Ising chain, with J₁, J₂, K, L and h

An infinite chain has spins σ = ±1. The energy is the sum over i of w = J₁σᵢ₋₁σᵢ + J₂σᵢ₋₂σᵢ + Kσᵢ₋₃σᵢ₋₁σᵢ + Lσᵢ₋₄σᵢ₋₂σᵢ − hσᵢ. Bound the least energy per site, E₀, over all sequences, for (J₁, J₂, K, L, h) = (2, 4, −1, −2, 2) and (1, 2, 1, −1, 2).

A sequence is a walk v → v′ on 16 states, the last four symbols, and w(x) is the cost of appending x. For any function u, u(v′) − u(v) telescopes, so E₀ ≥ min [w + u(v′) − u(v)] over all steps. Any cycle's mean cost is an upper bound, and the best u reaches the minimum mean cycle.

For (2, 4, −1, −2, 2), no step is cheaper than appending + to −−−−, so E₀ ≥ −2 − 4 − 1 − 2 − 2 = −11. Let fₖ(v) = min [w + fₖ₋₁(v′)], with f₀ = 0, be the least cost of k steps from v.

v | w(+) | w(−) | f₁ | f₂ | f₃ | f₄
++++ | 1 | −1 | −1 | −2 | −5 | −8
+++− | −1 | 1 | −1 | −4 | −7 | −12
++−+ | −3 | 3 | −3 | −6 | −9 | −14
++−− | −5 | 5 | −5 | −6 | −13 | −16
+−++ | 3 | −3 | −3 | −6 | −11 | −12
+−+− | −3 | 3 | −3 | −10 | −13 | −16
+−−+ | −1 | 1 | −1 | −8 | −11 | −16
+−−− | −7 | 7 | −7 | −12 | −19 | −22
−+++ | 5 | −5 | −5 | −6 | −9 | −12
−++− | 3 | −3 | −3 | −8 | −9 | −16
−+−+ | −7 | 7 | −7 | −10 | −13 | −18
−+−− | −9 | 9 | −9 | −10 | −17 | −20
−−++ | 7 | −7 | −7 | −10 | −15 | −16
−−+− | 1 | −1 | −1 | −10 | −11 | −18
−−−+ | −5 | 5 | −5 | −12 | −15 | −20
−−−− | −11 | 11 | −11 | −16 | −23 | −26

Cutting the walk into free pieces of k steps gives E₀ ≥ min fₖ/k = −11, −8, −23/3, −13/2. Karp's algorithm finds the cycle (++−−), which gives E₀ ≤ −4, leaving gaps of 47%, 27%, 24%, 17%. Gaps are relative to the full range of the energy per site, from the minimum to the maximum mean cycle, 15. Take u = min [fₖ + 4k] over k = 0 to 4. Then no excess Δ = w + u(v′) − u(v) + 4 is negative:

v | u | Δ(+) | Δ(−)
++++ | 0 | 5 | 3
+++− | 0 | 3 | 4
++−+ | 0 | 1 | 5
++−− | −1 | 0 | 3
+−++ | 0 | 6 | 1
+−+− | −2 | 0 | 4
+−−+ | 0 | 0 | 3
+−−− | −7 | 0 | 7
−+++ | −1 | 10 | 0
−++− | 0 | 7 | 0
−+−+ | −3 | 0 | 12
−+−− | −5 | 0 | 11
−−++ | −3 | 13 | 0
−−+− | −2 | 4 | 0
−−−+ | −4 | 0 | 11
−−−− | −11 | 0 | 15

Δ vanishes along ++−− → +−−+ → −−++ → −++− → ++−−, which repeats (++−−), so E₀ = −J₂ = −4. No other cycle ties. A cheapest fault, …(++−−) −++−− (++−−)…, pays 3 on ++−− → +−−−. Now vary K alone. As E₀ is concave, certificates at the crossings and limits (not shown) prove the whole table.

a ground state | E₀ | range
(++−−−+−) | (7K − 2)/7 | K ≤ −44/7
(++−−−) | (3K − 14)/5 | −44/7 ≤ K ≤ −2
(++−−) | −4 | −2 ≤ K ≤ 2
(+−−) | (−10 − K)/3 | 2 ≤ K ≤ 20/7
(+++−+−−) | (−10 − 7K)/7 | K ≥ 20/7

For (1, 2, 1, −1, 2), no step is cheaper than appending + to −+−−, so E₀ ≥ −1 − 2 − 1 − 1 − 2 = −7.

v | w(+) | w(−) | f₁ | f₂ | f₃ | f₄
++++ | 1 | −1 | −1 | −4 | −5 | −6
+++− | −3 | 3 | −3 | −4 | −5 | −8
++−+ | −1 | 1 | −1 | −2 | −5 | −8
++−− | −5 | 5 | −5 | −8 | −9 | −10
+−++ | −1 | 1 | −1 | −4 | −7 | −8
+−+− | −1 | 1 | −1 | −6 | −9 | −10
+−−+ | −3 | 3 | −3 | −4 | −5 | −8
+−−− | −3 | 3 | −3 | −8 | −9 | −10
−+++ | 3 | −3 | −3 | −6 | −7 | −8
−++− | −1 | 1 | −1 | −4 | −7 | −8
−+−+ | −3 | 3 | −3 | −4 | −7 | −10
−+−− | −7 | 7 | −7 | −10 | −11 | −12
−−++ | 1 | −1 | −1 | −2 | −5 | −8
−−+− | 1 | −1 | −1 | −8 | −11 | −12
−−−+ | −5 | 5 | −5 | −6 | −7 | −10
−−−− | −5 | 5 | −5 | −10 | −11 | −12

So E₀ ≥ min fₖ/k = −7, −5, −11/3, −3. Karp's algorithm finds the cycle (+++−), which gives E₀ ≤ −2, leaving gaps of 71%, 43%, 24%, 14%. Gaps are relative to the full range, 7. Take u = min [fₖ + 2k] over k = 0 to 4. Then no excess Δ = w + u(v′) − u(v) + 2 is negative:

v | u | Δ(+) | Δ(−)
++++ | 0 | 3 | 0
+++− | −1 | 0 | 2
++−+ | 0 | 0 | 0
++−− | −4 | 0 | 7
+−++ | −1 | 0 | 3
+−+− | −3 | 2 | 0
+−−+ | −1 | 0 | 1
+−−− | −4 | 0 | 3
−+++ | −2 | 7 | 0
−++− | −1 | 2 | 0
−+−+ | −2 | 0 | 4
−+−− | −6 | 0 | 11
−−++ | 0 | 1 | 0
−−+− | −5 | 6 | 0
−−−+ | −3 | 0 | 5
−−−− | −6 | 0 | 7

Δ vanishes along +++− → ++−+ → +−++ → −+++ → +++−, which repeats (+++−), so E₀ = (L − K − h)/2 = −2. The only other such cycle, (++−−), shares no state with it, so there is no residual entropy. Now vary h ≥ 0 alone.

a ground state | E₀ | range
(+−−) | (h − 7)/3 | 0 ≤ h ≤ 1
(++−−) | −2 | 1 ≤ h ≤ 2
(+++−) | (−2 − h)/2 | 2 ≤ h ≤ 8
(+) | 3 − h | h ≥ 8